Free energy of the hard-core lattice gas on the square lattice with third neighbours

The infinite square lattice with third neighbours has a site at each integer (x,y). Sites that differ by (1,0) or (0,1) share a bond of type 1, and those that differ by (2,0) or (0,2) share a bond of type 2. Each site holds n = 0 or 1 particles. The Boltzmann weight has a factor (1 − nᵢnⱼ) for each bond of type 1 and (7/8)^(nᵢnⱼ) for each bond of type 2. Z sums these weights on a box of N sites with free boundaries. Bound p = lim (ln Z)/N, which is −βf per site.

Bounds are rounded outwards (lower ones down, upper ones up). Gaps and percentages come from the printed numbers.

Label sublattices by x + y mod 2, and give the states 0, 1 independent probabilities (1, 0) on sublattice 0; (4/7, 3/7) on sublattice 1, which breaks no exclusion. By Gibbs–Bogoliubov, p is at least any state's entropy plus its mean log weight, here 0.3415 + (9/49) ln(7/8), so p ≥ 0.3169.

Order the sites by y, then x, and write the weight as a product of one factor W per site, which depends on that site and on a few earlier ones, its shield. Summing over the last site turns its W into a number R(shield), and so on backwards, so each site multiplies Z by between min R and max R. Moving a positive factor from some sites in one W to their translates in another leaves p unchanged, and can make R more even. Site 0 is the origin, and its shield is the first k of 1, 2, … = (−1,0), (−2,0), (0,−1), (0,−2), (1,−1), (2,−1), (1,−2), (3,−1), (2,−2), (−1,−1), (4,−1), (−3,0), (3,−2), (−2,−1). States that break an exclusion within the shield cannot occur, and are left out.

With nothing moved, only the sites that interact with site 0 matter.
With the exclusion already obeyed on 1–2 and 3–4, W = (1 − n₀n₁)(1 − n₀n₃) · (7/8)^(n₀n₂ + n₀n₄), so R(0000) = 2, R(0001) = R(0100) = 1 + 7/8 = 15/8, R(0101) = 1 + 49/64 = 113/64, and otherwise R = 1.
Hence 1 ≤ e^p ≤ 2, and 0.000 ≤ p ≤ 0.694.

At k = 4, move factors from 1 to 0 and 3 to 0.
With the exclusion already obeyed on 1–2 and 3–4, W = (1 − n₀n₁)(1 − n₀n₃) · (7/8)^(n₀n₂ + n₀n₄) · (7/9)^(2n₀ − n₁ − n₃), so R(0000) = 1 + 0.605 = 1.605, R(0001) = R(0100) = 1 + 0.529 = 1.529, R(0101) = 1 + 0.463 = 1.463, R(1010) = 1.653, and otherwise R = 1.286.
Hence, rounding outwards, 1.285 ≤ e^p ≤ 1.654, and 0.250 ≤ p ≤ 0.504.

At k = 5, move factors from 1 to 0; 2 to 0; 3 to 0; 5 to 0 and 1,3 to 0,5.
With the exclusion already obeyed on 1–2, 3–4 and 3–5, W = (1 − n₀n₁)(1 − n₀n₃) · (7/8)^(n₀n₂ + n₀n₄) · (13/20)^(n₀ − n₁) · (19/20)^(n₀ − n₂) · (12/17)^(n₀ − n₀n₅ + n₁n₃ − n₃) · (25/23)^(n₀ − n₅), so R(00000) = 1.474, R(00001) = 1.538, R(00010) = 1 + 0.415 = 1.415, R(00011) = 1.460, R(00100) = 1.417, R(01000) = 1.489, R(01001) = 1.537, R(01010) = 1.434, R(01011) = 1.466, R(01100) = 1.491, R(10000) = R(10010) = R(10100) = 1.538, R(10001) = R(10011) = 1.415.
Hence, rounding outwards, 1.414 ≤ e^p ≤ 1.539, and 0.346 ≤ p ≤ 0.432.

Next, arbitrary moved factors are optimized for each side separately, the lower one by a local search. The upper bound is then the Markov entropy decomposition, which replaces the entropy per site by that of a site given its shield. Gaps are relative to Δ ≈ 0.391, the midpoint of the best bounds.
k | shield states | p ≥ | p ≤ | gap/Δ | time
4 | 9 | 0.367 | 0.457 | 23% | 0.09 s
5 | 15 | 0.374 | 0.401 | 6.9% | 0.1 s
6 | 24 | 0.387 | 0.399 | 3.1% | 0.1 s
7 | 36 | 0.3889 | 0.3948 | 1.5% | 0.1 s
8 | 57 | 0.3892 | 0.3929 | 0.95% | 0.1 s
10 | 129 | 0.3902 | 0.3917 | 0.38% | 0.1 s
12 | 329 | 0.39071 | 0.39143 | 0.18% | 0.2 s
14 | 777 | 0.39090 | 0.39119 | 0.074% | 0.8 s

Adding (1,−1) at k = 5 divides the gap by 3.3, while adding (3,−1) at k = 8 removes 37% of it. The Bethe approximation, 0.3897, lies 0.31% of Δ below the best lower bound. At k = 12, the upper bound is 0.694 with nothing moved, 0.4568 with one-site factors, 0.39264 with pairs, 0.39146 with triples and 0.39143 with four-site factors, as with all factors.

The local distribution that attains the k = 14 upper bound has, uncertified, ⟨nᵢnⱼ⟩ = 0.055 on type 2 and ⟨nᵢ⟩ = 0.213, against 0.092 and 0.214 in the product state. With an added weight w^(nᵢ) for each site, the bounds on p are these.
w | product state ≥ | k = 12 ≥ | k = 12 ≤
4/5 | 0.270 | 0.34523 | 0.34567
7/8 | 0.288 | 0.36307 | 0.36361
10/11 | 0.296 | 0.37085 | 0.37144
1 | 0.316 | 0.39071 | 0.39143
11/10 | 0.338 | 0.41121 | 0.41209
8/7 | 0.347 | 0.41961 | 0.42056
5/4 | 0.368 | 0.4397 | 0.4409